Temple and Lehmann bounds for a sum of two powers in the s wave

In the continuum in three dimensions, H = −∇² + V(r) (ħ = 1, mass ½), with V(r) = r^(3/2) + √r. Bound the lowest level E with ℓ = 0, using N-term polynomials in r times r e^(−1.25r) or in r² times r e^(−0.4r²) as reduced radial functions. Errors are relative to the kinetic energy.

Bounds are rounded outwards (lower ones down, upper ones up), and Temple's parameter ρ is rounded down. Errors and the gap come from the printed numbers.

Temple's bound, E ≥ ⟨H⟩ − σ²/(ρ − ⟨H⟩) with σ² = ⟨H²⟩ − ⟨H⟩², follows from (H − E)(H − ρ) ≥ 0. It needs a ρ above ⟨H⟩ and no higher than the rest of this sector's spectrum. Interval arithmetic shows V ≥ 14.0849 − 0.00346275/sinh²(0.27r) − 13.071699 sech²(0.27r). That Pöschl–Teller potential, a constant plus α²s(s − 1)/sinh²(αr) − α²b(b + 1) sech²(αr) with α = 0.27, s = 0.95 and b = 12.9, adds −α²(b − s − 2n)² to that constant for n nodes. It therefore has its second level at 14.0849 − (0.27·9.95)² ≈ 6.868, so take ρ = 6.8. For reference, node counting gives 3.7925202 < E < 3.7925203, with a kinetic energy near 1.32. The tables give the N-term Ritz upper bound, that state's variance and Temple bound, and Lehmann's lower bound. Brackets give errors from the middle of the node count's interval.

For u = r e^(−1.25r), Hu/u = 2.5/r − 1.5625 + √r + r^(3/2). ⟨1/r⟩ = 5/4 = 1.25, ⟨√r⟩ = 3√10 √π/16 ≈ 1.05094 and ⟨r^(3/2)⟩ = 21√10 √π/80 ≈ 1.47131, so ⟨H⟩ ≈ 4.08475. The square is 6.25/r² − 7.8125/r + 5/√r + 2.44140625 + 1.875√r + r − 3.125r^(3/2) + 2r² + r³, so ⟨H²⟩ ≈ 19.531 − 9.766 + 5.255 + 2.441 + 1.971 + 1.200 − 4.598 + 3.840 + 3.840 ≈ 23.714 and σ² ≈ 7.029. Temple subtracts 7.029/2.715 ≈ 2.589.
With u normalized and ru added, the matrices of 1, H and H² are S ≈ [[1, 1.2], [1.2, 1.92]], H ≈ [[4.08475, 4.74467], [4.74467, 9.47475]] and G ≈ [[23.7144, 15.7723], [15.7723, 57.3884]]. From the unrounded entries, Ritz's equation is λ² − 12.3547λ + 33.7293 ≈ 0. Lehmann's bound, the best Temple bound in the span, is the root below ρ of det(G − ρH − λ(H − ρS)), here λ² − 40.7042λ + 125.419 ≈ 0.
N | Ritz | its σ² | its Temple bound | Lehmann
1 | 4.09 (23%) | 7.03 | 1.49 (174%) | 1.49 (174%)
2 | 4.08 (22%) | 5.414 | 2.08 (130%) | 3.35 (34%)
3 | 3.849 (4.3%) | 0.532 | 3.66 (10%) | 3.739 (4.1%)
4 | 3.803 (0.79%) | 0.623 | 3.59 (15%) | 3.751 (3.1%)
6 | 3.7964 (0.29%) | 0.126 | 3.754 (2.9%) | 3.7865 (0.46%)
8 | 3.79278 (0.020%) | 0.0354 | 3.781 (0.87%) | 3.7905 (0.15%)
At N = 8 (60 ms), the Ritz state's innermost 1% of probability carries 86% of σ², and its outermost 1% carries 3%.

For u = r e^(−0.4r²), Hu/u = 2.4 + √r + r^(3/2) − 0.64r². ⟨√r⟩ ≈ 1.0965479, ⟨r^(3/2)⟩ ≈ 1.5113626 and ⟨r²⟩ = 15/8 = 1.875, so ⟨H⟩ ≈ 3.8079105. The square is 5.76 + 4.8√r + r + 4.8r^(3/2) − 1.072r² − 1.28r^(5/2) + r³ − 1.28r^(7/2) + 0.4096r⁴, so ⟨H²⟩ ≈ 5.760000 + 5.263430 + 1.261566 + 7.254540 − 2.010000 − 3.070334 + 3.153916 − 5.440905 + 2.400000 ≈ 14.57221 and σ² ≈ 0.07203. Temple subtracts 0.07203/2.992 ≈ 0.02407.
Adding r²u gives S ≈ [[1, 1.875], [1.875, 5.85938]], H ≈ [[3.80791, 7.39941], [7.39941, 30.6703]] and G ≈ [[14.5722, 30.0897], [30.0897, 175.36]]. From the unrounded entries, Ritz's equation is λ² − 10.76671λ + 26.46974 ≈ 0. Lehmann's is λ² − 11.22539λ + 28.15796 ≈ 0.
N | Ritz | its σ² | its Temple bound | Lehmann
1 | 3.80792 (1.2%) | 0.07203 | 3.7838 (0.66%) | 3.7838 (0.66%)
2 | 3.7989 (0.48%) | 0.04535 | 3.7837 (0.67%) | 3.7839 (0.65%)
3 | 3.793754 (0.093%) | 0.01430 | 3.7889 (0.27%) | 3.7895 (0.23%)
4 | 3.79298 (0.035%) | 0.00710 | 3.7906 (0.15%) | 3.7906 (0.15%)
6 | 3.792619 (0.0075%) | 0.00240 | 3.79182 (0.053%) | 3.79183 (0.052%)
8 | 3.792555 (0.0026%) | 0.00113 | 3.79217 (0.027%) | 3.79217 (0.027%)
At N = 8 (60 ms), the Ritz state's innermost 1% of probability carries 40% of σ², and its outermost 1% carries 10%. The node count's ρ = 6.95 would take Lehmann's bound to 3.79223 (0.022%).

With ρ = 6.8, the tables give at best 3.79217 ≤ E ≤ 3.792555, a gap of 0.029%.